Which excitation classes a density-matrix bound needs: FBS, (6e, 6o)

The model geometry is linear, with these bond lengths in Å: B–F 1.28; B–S 1.61. H is the Coulomb Hamiltonian of 6 electrons in the 6 natural orbitals of a ¹A₁ CASSCF/cc-pVDZ solution, with 12 inner orbitals (8 a₁, 2 b₁, 2 b₂) kept full. This finite model is defined by its integrals in double precision, and its lower bounds say nothing about the continuum.

Orbitals (C2v labels; main atomic weights):
1 (a₁): σ(B–F); F 2p 71%, B 2p 14%
2 (b₁), 3 (b₂): π(B–S); S 3p 76%, B 2p 22%
4 (b₁), 5 (b₂): π*(B–S); B 2p 63%, S 3p 22%, non-valence 11%
6 (a₁): σ*(B–F); B 2s 27%, B 2p 26%, non-valence 26%

The determinant Φ with occupations |222000⟩ lies at −521.7323 hartree. E is H's lowest singlet eigenvalue, in millihartree (mEh) from there, and −E will be called the correlation energy. If operators are sorted by whether each index is filled or empty in Φ, which classes tighten the lower bound?

Energy bounds are rounded outwards (lower ones down, upper ones up). The gaps and percentages that follow come from the printed numbers.

⟨H⟩ is linear in the one- and two-electron density matrices (the moments), so its minimum under conditions that every state obeys is a lower bound, here certified in interval arithmetic. The minimizing moments are called the optimum. With annihilators a, occupations n = a†a and their total N, ⟨B†B⟩ ≥ 0 for any linear combination B of monomials aa (D), a†a† (Q) or a†a (G). For aaa (T1) or a†aa (T2), the three-electron terms cancel in ⟨B†B + BB†⟩ ≥ 0. The moments are spin-invariant, and obey the sum rules ⟨X(N − 6)⟩ = ⟨XS_z⟩ = 0 for X = 1 or a†a.

Full CI (55 ¹A₁ functions) gives a state Ψ with the leading weights |222000⟩ 0.958, |211110⟩ 0.015, |202200⟩ 0.0099, |220020⟩ 0.0099, |022002⟩ 0.0056, |201210⟩ 0.00029 and occupations 1.988, 1.963, 1.963, 0.037, 0.037, 0.012. Ψ proves E ≤ −53.3156 and is numerically exact, so a lower bound's gap to that is its own slack. DQG gives E ≥ −54.604 in 0.04 s, a gap of 1.2884 mEh, or 2.4% of the correlation energy.

Write o for an annihilator on the filled orbitals 1, 2 and 3, and v for one on the empty 4, 5 and 6. The column Φ has ⟨B†B⟩, or ⟨B†B + BB†⟩, in Φ for a monomial B on distinct spin orbitals. Moments are uncertified. Barring one class of monomials from the B of DQG gives:
class | monomials | Φ | E ≥ without it | factor on the gap
oo (D) | C(6,2) = 15 | 1 | −55.75 | ×1.89
ov (D) | 6×6 = 36 | 0 | −55.160 | ×1.43
vv (D) | C(6,2) = 15 | 0 | −56.05 | ×2.12
o†o† (Q) | C(6,2) = 15 | 0 | −55.49 | ×1.69
o†v† (Q) | 6×6 = 36 | 0 | −54.758 | ×1.12
v†v† (Q) | C(6,2) = 15 | 1 | −55.48 | ×1.68
o†o (G) | 6×6 = 36 | 0 | −65.27 | ×9.28
o†v (G) | 6×6 = 36 | 0 | −149.8 | ×74.9
v†o (G) | 6×6 = 36 | 1 | −149.7 | ×74.8
v†v (G) | 6×6 = 36 | 0 | −60.53 | ×5.60

Without vv, the optimum violates D, for example on orbitals 2 [π(B–S)], 4 [π*(B–S)] and 6 [σ*(B–F)]. Take B₁ = a₂↓a₂↑, B₂ = a₄↓a₄↑ and B₃ = a₆↓a₆↑.
rounded mean of | Ψ | optimum
B₁†B₁ = n₂↑n₂↓ | 0.974 | 0.973
B₂†B₂ = n₄↑n₄↓ | 0.011 | 0.012
B₃†B₃ = n₆↑n₆↓ | 0.006 | 0.006
B₁†B₂ = a†₂↑a†₂↓a₄↓a₄↑ | −0.100 | −0.110
B₁†B₃ = a†₂↑a†₂↓a₆↓a₆↑ | −0.001 | −0.023
B₂†B₃ = a†₄↑a†₄↓a₆↓a₆↑ | 0.000 | −0.009
For B = B₁ + 5B₂ + 4B₃, the last column gives ⟨B†B⟩ = 0.973 + 25×0.012 + 16×0.006 − 10×0.110 − 8×0.023 − 40×0.009 = −0.275, against 0.337 in Ψ.

Without o†o†, the optimum violates Q, for example on orbitals 2 [π(B–S)] and 4 [π*(B–S)]. Take B₁ = a†₄↑a†₄↓ and B₂ = a†₂↑a†₂↓.
rounded mean of | Ψ | optimum
B₁†B₁ = (1−n₄↑)(1−n₄↓) = 1 − n₄↑ − n₄↓ + n₄↑n₄↓ | 0.9736 | 0.9737
B₂†B₂ = (1−n₂↑)(1−n₂↓) = 1 − n₂↑ − n₂↓ + n₂↑n₂↓ | 0.0107 | 0.0103
B₁†B₂ = a₄↓a₄↑a†₂↑a†₂↓ = a†₂↑a†₂↓a₄↓a₄↑ | −0.0997 | −0.1094
In the last column the cross term's size exceeds the Cauchy–Schwarz limit √(0.9737×0.0103) = 0.1001. For B = B₁ + 8B₂, ⟨B†B⟩ = 0.9737 + 64×0.0103 − 16×0.1094 = −0.1175, against 0.0632 in Ψ.

Without o†v, the optimum violates G, for example on orbitals 2, 3 [π(B–S)] and 4, 5 [π*(B–S)]. Take B₁ = a†₅↑a₃↑, B₂ = a†₅↓a₃↓ and B₃ = a†₂↑a₄↑.
rounded mean of | Ψ | optimum
B₁†B₁ = n₃↑(1−n₅↑) = n₃↑ − n₃↑n₅↑ | 0.981 | 0.932
B₂†B₂ = n₃↓(1−n₅↓) = n₃↓ − n₃↓n₅↓ | 0.981 | 0.932
B₃†B₃ = (1−n₂↑)n₄↑ = n₄↑ − n₂↑n₄↑ | 0.018 | 0.068
B₁†B₂ = a†₃↑a₅↑a†₅↓a₃↓ = −a†₃↑a†₅↓a₅↑a₃↓ | 0.007 | 0.002
B₁†B₃ = a†₃↑a₅↑a†₂↑a₄↑ = a†₂↑a†₃↑a₅↑a₄↑ | 0.050 | 0.248
B₂†B₃ = a†₃↓a₅↓a†₂↑a₄↑ = a†₂↑a†₃↓a₅↓a₄↑ | 0.069 | 0.248
For B = B₁ + B₂ − 3B₃, the last column gives ⟨B†B⟩ = 0.932 + 0.932 + 9×0.068 + 2×0.002 − 6×0.248 − 6×0.248 = −0.496, against 1.424 in Ψ.

Now add one three-index class to DQG. An eigenvalue is the least value of a condition's mean square over B with coefficients of norm 1, here at the DQG optimum (– if above −10⁻⁵).
class | monomials | Φ | eigenvalue | E ≥ | gap closed
ooo (T1) | C(6,3) = 20 | 1 | – | −54.604 | 0%
oov (T1) | C(6,2)×6 = 90 | 0 | −0.0015 | −54.099 | 39%
ovv (T1) | 6×C(6,2) = 90 | 0 | −0.0012 | −54.099 | 39%
vvv (T1) | C(6,3) = 20 | 1 | – | −54.604 | 0%
o†oo (T2) | 6×C(6,2) = 90 | 0 | −0.00002 | −54.604 | 0%
o†ov (T2) | 6×6×6 = 216 | 0 | −0.00090 | −54.103 | 39%
o†vv (T2) | 6×C(6,2) = 90 | 1 | – | −54.604 | 0%
v†oo (T2) | 6×C(6,2) = 90 | 1 | – | −54.604 | 0%
v†ov (T2) | 6×6×6 = 216 | 0 | −0.0014 | −54.109 | 38%
v†vv (T2) | 6×C(6,2) = 90 | 0 | −0.00020 | −54.602 | 0.2%

Within oov, the DQG optimum violates T1, for example on orbitals 2, 3 [π(B–S)] and 4, 5 [π*(B–S)]. Take B₁ = a₄↑a₃↓a₃↑ and B₂ = a₅↓a₃↑a₂↑ (braces are anticommutators).
rounded mean of | Ψ | DQG
{B₁†, B₁} = n₃↑n₃↓n₄↑ + (1−n₃↑)(1−n₃↓)(1−n₄↑) = 1 − n₃↑ − n₃↓ − n₄↑ + n₃↑n₃↓ + n₃↑n₄↑ + n₃↓n₄↑ | 0.0202 | 0.0214
{B₂†, B₂} = n₂↑n₃↑n₅↓ + (1−n₂↑)(1−n₃↑)(1−n₅↓) | 0.0053 | 0.0045
{B₁†, B₂} = −[n₃↑ + (1−n₃↑)]a†₃↓a†₄↑a₅↓a₂↑ = −a†₃↓a†₄↑a₅↓a₂↑ | −0.0103 | −0.0111
In the last column the cross term's size exceeds the Cauchy–Schwarz limit √(0.0214×0.0045) = 0.0098. For B = B₁ + 2B₂, ⟨B†B + BB†⟩ = 0.0214 + 4×0.0045 − 4×0.0111 = −0.0050, against 0.0002 in Ψ. Alone, this 2×2 block gives E ≥ −54.477, closing 9.9% of the gap.

Two classes in the same B also bring their cross terms. The best six of the 21 pairs within T1 or T2:
pair | their separate shares | E ≥ | gap closed
oov with ovv | 39% and 39% | −54.000 | 47%
o†ov with v†ov | 39% and 38% | −54.009 | 46%
o†oo with v†ov | 0% and 38% | −54.020 | 45%
o†ov with v†vv | 39% and 0.2% | −54.024 | 45%
o†oo with o†ov | 0% and 39% | −54.072 | 41%
ovv with ooo | 39% and 0% | −54.074 | 41%

Across o†ov and v†ov, the DQG optimum violates T2, for example on orbitals 2, 3 [π(B–S)], 4, 5 [π*(B–S)] and 6 [σ*(B–F)]. Take B₁ = a†₂↓a₆↑a₂↑, B₂ = a†₃↓a₆↑a₃↑, B₃ = a†₆↓a₄↑a₂↑ and B₄ = a†₆↓a₅↑a₃↑, with {B₁†, B₄} = {B₂†, B₃} = 0.
rounded mean of | Ψ | DQG
{B₁†, B₁} = n₂↑(1−n₂↓)n₆↑ + (1−n₂↑)n₂↓(1−n₆↑) = n₂↓ − n₂↑n₂↓ + n₂↑n₆↑ − n₂↓n₆↑ | 0.007875 | 0.008130
{B₂†, B₂} = n₃↑(1−n₃↓)n₆↑ + (1−n₃↑)n₃↓(1−n₆↑) | 0.007875 | 0.008130
{B₃†, B₃} = n₂↑n₄↑(1−n₆↓) + (1−n₂↑)(1−n₄↑)n₆↓ | 0.000499 | 0.000427
{B₄†, B₄} = n₃↑n₅↑(1−n₆↓) + (1−n₃↑)(1−n₅↑)n₆↓ | 0.000499 | 0.000427
{B₁†, B₂} = [n₆↑ + (1−n₆↑)]a†₂↑a†₃↓a₃↑a₂↓ = a†₂↑a†₃↓a₃↑a₂↓ | −0.002552 | −0.002959
{B₁†, B₃} = [n₂↑ + (1−n₂↑)]a†₆↑a†₆↓a₄↑a₂↓ = a†₆↑a†₆↓a₄↑a₂↓ | −0.000027 | −0.000307
{B₂†, B₄} = [n₃↑ + (1−n₃↑)]a†₆↑a†₆↓a₅↑a₃↓ = a†₆↑a†₆↓a₅↑a₃↓ | 0.000027 | 0.000307
{B₃†, B₄} = [(1−n₆↓) + n₆↓]a†₂↑a†₄↑a₅↑a₃↑ = a†₂↑a†₄↑a₅↑a₃↑ | 0.000458 | 0.000417
For B = B₁ + B₂ + 13B₃ − 13B₄, the last column gives ⟨B†B + BB†⟩ = 0.008130 + 0.008130 + 169×0.000427 + 169×0.000427 − 2×0.002959 − 26×0.000307 − 26×0.000307 − 338×0.000417 = −0.002242, against 0.023100 in Ψ. Alone, this 4×4 block gains next to nothing.

Across o†oo and v†ov, the DQG optimum violates T2, for example on orbitals 2, 3 [π(B–S)] and 4, 5 [π*(B–S)]. Take B₁ = a†₂↓a₃↓a₃↑ and B₂ = a†₄↓a₅↑a₃↓.
rounded mean of | Ψ | DQG
{B₁†, B₁} = (1−n₂↓)n₃↑n₃↓ + n₂↓(1−n₃↑)(1−n₃↓) = n₂↓ − n₂↓n₃↑ − n₂↓n₃↓ + n₃↑n₃↓ | 0.0205 | 0.0226
{B₂†, B₂} = n₃↓(1−n₄↓)n₅↑ + (1−n₃↓)n₄↓(1−n₅↑) | 0.0056 | 0.0047
{B₁†, B₂} = −[n₃↓ + (1−n₃↓)]a†₃↑a†₄↓a₅↑a₂↓ = −a†₃↑a†₄↓a₅↑a₂↓ | −0.0103 | −0.0111
In the last column the cross term's size exceeds the Cauchy–Schwarz limit √(0.0226×0.0047) = 0.0103. For B = B₁ + 2B₂, ⟨B†B + BB†⟩ = 0.0226 + 4×0.0047 − 4×0.0111 = −0.0030, against 0.0017 in Ψ. Alone, this 2×2 block gives E ≥ −54.584, closing 1.6% of the gap.

From the best pair, classes are added according to the eigenvalue that they expose at the last optimum.
added | eigenvalue | spin-adapted operators | E ≥ | gap over −E | DQG gap closed | seconds
oov, ovv | −0.0016 | 72 | −54.000 | 1.3% | 47% | 0.06
ooo | −0.00006 | 81 | −53.970 | 1.2% | 49% | 0.06
v†ov | −0.00001 | 162 | −53.960 | 1.2% | 50% | 0.08
o†ov, o†vv | −0.00002 | 279 | −53.951 | 1.2% | 51% | 0.1
o†oo | −0.00027 | 315 | −53.883 | 1.1% | 56% | 0.2
v†oo | −0.00070 | 351 | −53.4995 | 0.34% | 86% | 0.2
v†vv, vvv | not calculated | 396 | −53.4934 | 0.33% | 86% | 0.2

With 18% of the operators, oov and ovv bring 54% of what all of T1 and T2 bring.